A particle in a floor plan of twelve rectangles

· · A B ·
· C D E F
· G H I J
K L · · ·

The columns are 3, 3, 1, 2 and 2 wide, and the rows, from the top, 1, 2, 4 and 2 high. Bound the lowest eigenvalue λ of the continuum −∇² in the lettered region, with ψ = 0 on its walls. Is the five-point finite-difference eigenvalue a bound here?

Bounds are rounded outwards (lower ones down, upper ones up). Gaps and percentages come from the printed bounds.

Enlarging the region lowers λ, so the enclosing 11×9 box gives λ ≥ π²(1/121 + 1/81) ≥ 0.2034. Rounding it into a disc of the same area 63 also lowers it (Faber–Krahn), so λ ≥ 2.4048²π/63 ≥ 0.2883. Along a wall-to-wall chord of length ℓ, the kinetic energy is at least π²/ℓ² per unit probability. Summed over the axis-parallel chords through a point, 1/ℓ² is 1/64 + 1/64 = 1/32 in C and G; 1/64 + 1/49 = 113/3136 in D, E, H and I; 1/64 + 1/36 = 25/576 in F, J and L; 1/49 + 1/9 = 58/441 in A and B; 1/36 + 1/4 = 5/18 in K. So λ ≥ π²/32 ≥ 0.3084.

The inscribed 8×6 rectangle CDEFGHIJ gives λ ≤ 25π²/576 ≤ 0.4284. A better trial state mixes the normalized ground states of three rectangles, each extended by zero: u₁ on CDEFGHIJ (8×6, level 0.4284), u₂ on CGL (3×8, level 1.251) and u₃ on ABDEHI (3×7, level 1.299). Where they overlap, (∫uᵢuⱼ, ∫∇uᵢ·∇uⱼ) is (0.373, 0.116) for u₁u₂; (0.713, 0.254) for u₁u₃. These are rounded to the safe side, and ψ = 50u₁ + 3u₂ + 3u₃ has ∫ψ² ≥ 2843.8 and ∫|∇ψ|² ≤ 1204.95, so λ ≤ 0.4238.

Hersch's method gives each shared edge its own number p, and adds p∫ψ² over that edge to the energy on one side and −p∫ψ² on the other, which changes nothing in total. Each rectangle then separates into intervals with these Robin coefficients at their ends (∞ at walls), and λ is at least the lowest rectangle's level. The table gives each interval's two coefficients and its ground state, with rounded constants and coordinates measured within the rectangle, and adds up the exact levels, each rounded down.

rectangle | x ends: ground state | y ends: ground state | level ≥
A | (∞, −0.29): sin(1.36x) | (−1.45, ∞): sinh(1.22(1−y)) | 1.851 − 1.478 = 0.373
B | (0.29, ∞): sin(0.936(2−x)) | (−1.16, ∞): sinh(0.704(1−y)) | 0.875 − 0.496 = 0.379
C | (∞, −0.33): sin(0.0577x) | (−0.22, ∞): sin(0.613(2−y)) | 0.003 + 0.375 = 0.378
D | (0.33, −0.05): cos(0.491x − 0.59) | (−0.25, 1.45): sin(0.360(2−y) + 0.24) | 0.240 + 0.129 = 0.369
E | (0.05, 0.53): cos(0.473x − 0.11) | (−0.2, 1.16): sin(0.386(2−y) + 0.32) | 0.224 + 0.148 = 0.372
F | (−0.53, ∞): sinh(0.213(2−x)) | (−0.18, ∞): sin(0.650(2−y)) | −0.046 + 0.423 = 0.377
G | (∞, −0.08): sin(0.467x) | (0.73, 0.22): sin(0.395y + 0.50) | 0.218 + 0.156 = 0.374
H | (0.08, 0.04): cos(0.344x − 0.23) | (∞, 0.25): sin(0.507y) | 0.118 + 0.257 = 0.375
I | (−0.04, 0.4): cos(0.362x + 0.11) | (∞, 0.2): sin(0.490y) | 0.131 + 0.239 = 0.370
J | (−0.4, ∞): sin(0.380(2−x)) | (∞, 0.18): sin(0.482y) | 0.144 + 0.232 = 0.376
K | (∞, −1.44): sinh(1.44x) | (∞, ∞): sin(πy/2) | −2.073 + 2.467 = 0.394
L | (1.44, ∞): sin(0.867(3−x)) | (∞, −0.73): sinh(0.615y) | 0.751 − 0.379 = 0.372

Hence λ ≥ 0.369, set by D. Subdividing tightens this. Each row below uses the optimal p on its grid for the lower bound, and Rayleigh–Ritz with piecewise biquadratic functions for the upper one. Graded parts grow as 1:3:5:… from both ends.

parts per side | numbers p | functions | lower | upper | gap/upper | time
1 | 15 | 31 | 0.373 | 0.396 | 5.8% | 8 ms
2 equal | 78 | 157 | 0.381 | 0.392 | 2.8% | 20 ms
4 equal | 348 | 697 | 0.3858 | 0.3906 | 1.2% | 50 ms
8 equal | 1464 | 2929 | 0.3880 | 0.3903 | 0.59% | 0.2 s
8 graded | 1464 | 2929 | 0.3889 | 0.3901 | 0.31% | 0.2 s
16 graded | 6000 | 12001 | 0.38968 | 0.38999 | 0.079% | 0.8 s

The certificate's 0.369 closes 74% of the gap between the chords' 0.3084 and the upper bound 0.38999.

On a box, the five-point Laplacian always underestimates λ. On this region it gives, in floating point:

spacing | inner points | eigenvalue | verdict
1/2 | 213 | 0.39334 | too high
1/3 | 508 | 0.39221 | too high
1/4 | 929 | 0.39160 | too high
1/6 | 2149 | 0.39098 | too high
1/8 | 3873 | 0.39069 | too high
1/12 | 8833 | 0.39041 | too high

So it is not a lower bound here.